Sum-rule bounds on the Van Vleck susceptibility of hypofluorous acid

Hypofluorous acid, HOF, lies in the yz plane, with z pointing from O to F and H on the +y side. It has O–H = 0.97 Å, O–F = 1.42 Å and ∠HOF = 98°. Ĥ is the Coulomb Hamiltonian of 8 electrons (10 more are frozen) in 8 orbitals: 1a″² 6a′² 7a′² 2a″² of Hartree–Fock (RHF) in aug-cc-pVDZ, and the 4 virtual combinations spanning their coupled response to a magnetic field along x. Its rounded integrals define a finite-basis problem, not the continuum one. Energies are in Eh, with totals counted from E(RHF) = −174.762 Eh. The Fock levels are 1a″ −0.727 (72% on F), 6a′ −0.693 (66% on F), 7a′ −0.609 (53% on F), 2a″ −0.545 (72% on O), v₁ 0.493, v₂ 0.968, v₃ 1.029 and v₄ 1.910. Percentages are uncertified weights of orbitals on atoms and, below, of vectors in excitations i → a of the RHF determinant (only the largest are listed).

ψ is the lowest of 900 ¹A′ states (in Cs). An excited state n, at ω above it, has strength s = |⟨n|L_x|ψ⟩|², with the electrons' angular momentum taken about the centre of nuclear charge. Bound ξ_xx = ½Σs/ω in atomic units, from the sums m_k = Σsωᵏ, which are expectation values in ψ, and a sharp floor under ω. Bounds are rounded outwards. Widths are taken from the printed bounds; other table entries, intermediate steps and diagnostics use unrounded values.

L_x takes ψ into 899 excited ¹A′ states, as 31% 7a′ → v₁, 23% 1a″ → v₄ and 22% 2a″ → v₂. The lowest (98% 7a′ → v₁) has ω ≥ Δ = 0.736. Both ψ and Δ come from an untimed diagonalization, and are then verified. The sums are m₀ = 11.2933, m₁ = 15.1233, m₂ = 23.5182 and m₃ = 41.3118. Putting every ω at Δ gives Unsöld's ξ_xx ≤ ½m₀/Δ = 5.6467/0.736 ≈ 7.68. The mean is a₁ = m₁/m₀ = 1.3391, so by convexity ξ_xx ≥ 5.6467/1.3391 ≈ 4.21. With the variance b₁² = m₂/m₀ − a₁² ≈ 0.2892, the worst case is a 2×2 matrix with elements a₁, b₁ and a* that has one level at Δ. That needs a* = 0.736 + 0.2892/(1.3391 − 0.736) ≈ 1.22, so ξ_xx ≤ 5.6467/(1.3391 − 0.2892/1.215) ≈ 5.13. From m₃ the true element is a₂ ≈ 1.667, and 5.6467/(1.3391 − 0.2892/1.667) ≈ 4.844 is a lower bound again. In general the sums through m_2k fix k Lanczos steps, and ξ_xx = ½m₀/(a₁ − b₁²/(a₂ − b₂²/…)). As the derivatives of 1/ω alternate in sign, this is too low when cut off after a_k (Gauss), and too high when closed by the a* that puts a pole at Δ (Radau):
k | a_k | b_k | a* | ξ_xx ≥ | ≤ | width/middle
1 | 1.339 | 0.5378 | 1.215 | 4.21 | 5.13 | 20%
2 | 1.667 | 0.4653 | 1.216 | 4.844 | 4.933 | 1.8%
3 | 1.764 | 1.039 | 2.705 | 4.902 | 4.922 | 0.41%
4 | 3.048 | 0.8218 | 2.703 | 4.9185 | 4.9205 | 0.041%
5 | 4.005 | 1.543 | 2.564 | 4.91982 | 4.92025 | 0.0087%

The 5 steps take 6 ms. At k = 2, Gauss puts the rounded strengths 7.29 at 0.941 and 4.00 at 2.065, and Radau 3.28 at 0.736, 5.34 at 1.271 and 2.67 at 2.214. The uncertified spectrum's main lines are 2.91 at 0.736 (98% 7a′ → v₁), 3.21 at 1.124 (97% 2a″ → v₂) and 1.21 at 1.403 (89% 6a′ → v₃). Radau's pole at Δ gives 45% of its bound, and the real level 40% of ξ_xx. The upper side has 14% of the unrounded slack.

For comparison, coupled Hartree–Fock with all electrons and all of aug-cc-pVDZ gives ξ_xx = 7.85 (uncertified).

Changing O–F from 1.42 Å, with new orbitals:
O–F | Δ | m₀ | a₁ | b₁ | ξ_xx at k = 1 | at k = 5
1.20 Å | 0.619 | 9.118 | 1.227 | 0.648 | [3.71, 5.04] | [4.7552, 4.7573]
1.70 Å | 0.735 | 14.55 | 1.440 | 0.482 | [5.05, 5.96] | [5.75600, 5.75624]
1.90 Å | 0.297 | 15.27 | 1.524 | 0.584 | [5.00, 8.21] | [7.5312, 7.5385]

So ξ_xx rises at each step from 1.20 Å to 1.90 Å.